Bose–Hubbard model on the zigzag chain at filling 1

Each site of the infinite zigzag chain (short bonds join i to i + 1, and long bonds i to i + 2) holds any number of bosons, n = b†b. A site has 2 short bonds and 2 long bonds.
H = −Σ_short K_ij − 0.1 Σ_long K_ij + Σ u_i, with K_ij = b_i†b_j + h.c. and u = n(n − 1).
Bound e, the lowest energy per site at mean density ⟨n⟩ = 1.

Bounds and percentage ranges are rounded outwards (lower ends down, upper ends up). Gaps and other percentages come from the printed numbers.

Anderson's bound writes H as a sum of overlapping cluster Hamiltonians h, each at least its lowest level. A chemical potential handles the density: replacing u by v = u + 0.4n shifts e by 0.4. Each h conserves N = Σ n, so small N can be diagonalized (levels at or near the minimum are rounded down, to certified floors). For the tail of large N, h is bounded by a sum of one-site floors, since ±K_ij ≤ n_i + n_j.
A short bond has h = −K₁₂ + (5/11)(v₁ + v₂). On |1, 1⟩, |2, 0⟩ (symmetrized) it is [4/11, −2; −2, 14/11]. For N = 0…4 the lowest levels are 0, −0.818, −1.2329, −1.214, −0.756. For whole n the floor is (5/11)n² − (14/11)n ≥ n − 30/11 on each end, so h ≥ N − 60/11, which is at least −0.4546 from N = 5 on.
A long bond has 0.1 times the h of a short bond.
So e ≥ −0.4 − 1.2329 − 0.1233 ≥ −1.757.

For the star of bonds around a site, let h be 0.59u + 0.27n at the centre, plus the mean of 0.39u + 0.41n − K over its 2 short neighbours, plus the mean of 0.02u + 0.06n − 0.1K over its 2 long neighbours. For N = 0…8 the lowest levels are 0, −0.475, −0.725, −0.818, −0.8375, −0.8384, −0.825, −0.8, −0.764, and none is below −0.717 from there to N = 17. For whole n the floor is 0.59n² − 1.42n ≥ 0.1n − 0.93 on the centre, 0.195n² − 0.49n ≥ 0.1n − 0.4 on each of 2 tips and 0.01n² − 0.03n ≥ 0.1n − 0.42 on each of 2 tips, so h ≥ 0.1N − 2.57, which is at least −0.77 from N = 18 on. The stars add up to H with u replaced by u + 0.74n, so e ≥ −0.74 − 0.8384 ≥ −1.579.

Trial states bound e from above. The best Gutzwiller product of one-site states that was found has probabilities P(0), P(1), … ≈ 0.269, 0.496, 0.203, 0.030, 0.002, <0.001, … with |⟨b⟩| = 0.97. From its unrounded amplitudes, on-site energy 0.611 and hopping −2.05 give e ≤ −1.439. Products of clusters of 2 sites, holding 1/2 of the short bonds, give −1.460. Matrix-product states of bond dimension 2, 4, 8 and 12 give −1.508, −1.518, −1.519 and −1.520.

In the table, a cluster's bonds first have equal weights within a class, each with its share of its ends. Then each u, n and bond gets its own weight. The chemical potential is optimized for every entry. Sectors up to the listed N (lower for a row's smaller clusters) are certified one by one, on symmetric states, which hold the lowest level by Perron–Frobenius. A double star is a bond and every bond that touches it. A star's rim is the bonds among its tips. 'With all neighbours' adds every adjacent site, and all bonds among them. Gaps from the reweighted bounds to −1.520 are relative to T = 2.06, the size of the hopping energy in the matrix-product state.
clusters | sites | N ≤ | states in the largest sector | e ≥ (equal) | e ≥ (reweighted) | gap | seconds
bonds | 2, 2 | 24 | 13 | −1.757 | −1.757 | 12% | 0.2
triangles | 3 | 8 | 25 | −1.642 | −1.640 | 5.8% | 0.1
two triangles on one bond | 4 | 10 | 146 | −1.597 | −1.590 | 3.4% | 0.3
stars | 5 | 19 | 2640 | −1.582 | −1.579 | 2.9% | 3
stars with their rims | 5 | 13 | 1204 | −1.575 | −1.566 | 2.2% | 0.7
6 consecutive sites | 6 | 15 | 7752 | −1.563 | −1.552 | 1.6% | 2
double stars | 6, 7 | 21 | 148148 | −1.558 | −1.545 | 1.2% | 160
triangles with all neighbours | 7 | 17 | 50556 | −1.555 | −1.544 | 1.2% | 17
bonds with all neighbours | 6, 7 | 17 | 50556 | −1.559 | −1.544 | 1.2% | 20

Once averaged over the lattice's symmetries, a state has the same ⟨n⟩, ⟨u⟩ and ⟨K⟩ throughout each class, and reweighting exploits that. The optimum of the equally weighted triangles with all neighbours has these uncertified averages:
part | averages | its best share of the class's u or K
α: 2 sites of degree 4 | ⟨n⟩ = 1.00, ⟨u⟩ = 0.531 | 0.48
β: 1 site of degree 4 | ⟨n⟩ = 0.99, ⟨u⟩ = 0.528 | 0.29
γ: 2 sites of degree 3 | ⟨n⟩ = 1.01, ⟨u⟩ = 0.535 | 0.20
δ: 2 sites of degree 2 | ⟨n⟩ = 1.00, ⟨u⟩ = 0.481 | 0.03
2 short bonds α–β | ⟨K⟩ = 1.87 | 0.57
1 long bond α–α | ⟨K⟩ = 1.78 | 0.26
2 short bonds α–γ | ⟨K⟩ = 1.89 | 0.34
2 long bonds α–δ | ⟨K⟩ = 1.83 | 0.37
2 long bonds β–γ | ⟨K⟩ = 1.79 | 0.37
2 short bonds γ–δ | ⟨K⟩ = 1.93 | 0.09
After reweighting, ⟨u⟩ = 0.533 on sites, ⟨K⟩ = 1.89 on short bonds and ⟨K⟩ = 1.82 on long bonds. Leaving the weights of n, of u or of the bonds unoptimized gives −1.545, −1.554 or −1.554. With all weights free, also making equivalent sites agree on every P(n) up to n = 4 adds nothing visible. At the reweighted optimum (−1.544) the 7-site cluster has N = 7, and P(n) ≈ 0.244, 0.533, 0.202, 0.020, 0.001, <0.001, … on a site of degree 4, against 0.248, 0.527, 0.203, 0.021, 0.001, <0.001, … in the matrix-product state. Thus −1.544 ≤ e ≤ −1.520, and the Gutzwiller bound is too high by 3.9% to 5.1% of T.

With the hopping scaled by s, using reweighted 6 consecutive sites:
s | e ≥ | Gutzwiller e ≤ | its largest |⟨b⟩|
1/4 | −0.145 | −0.065 | 0.72
1/2 | −0.551 | −0.458 | 0.91
3/4 | −1.039 | −0.934 | 0.95
5/4 | −2.077 | −1.957 | 0.97
3/2 | −2.608 | −2.483 | 0.98
2 | −3.682 | −3.550 | 0.99
As e is concave in s, the true hopping energy at s = 1 is at least (−3.682 + 1.52)/1 = −2.162 and at most (−1.52 + 0.551)/0.5 = −1.938.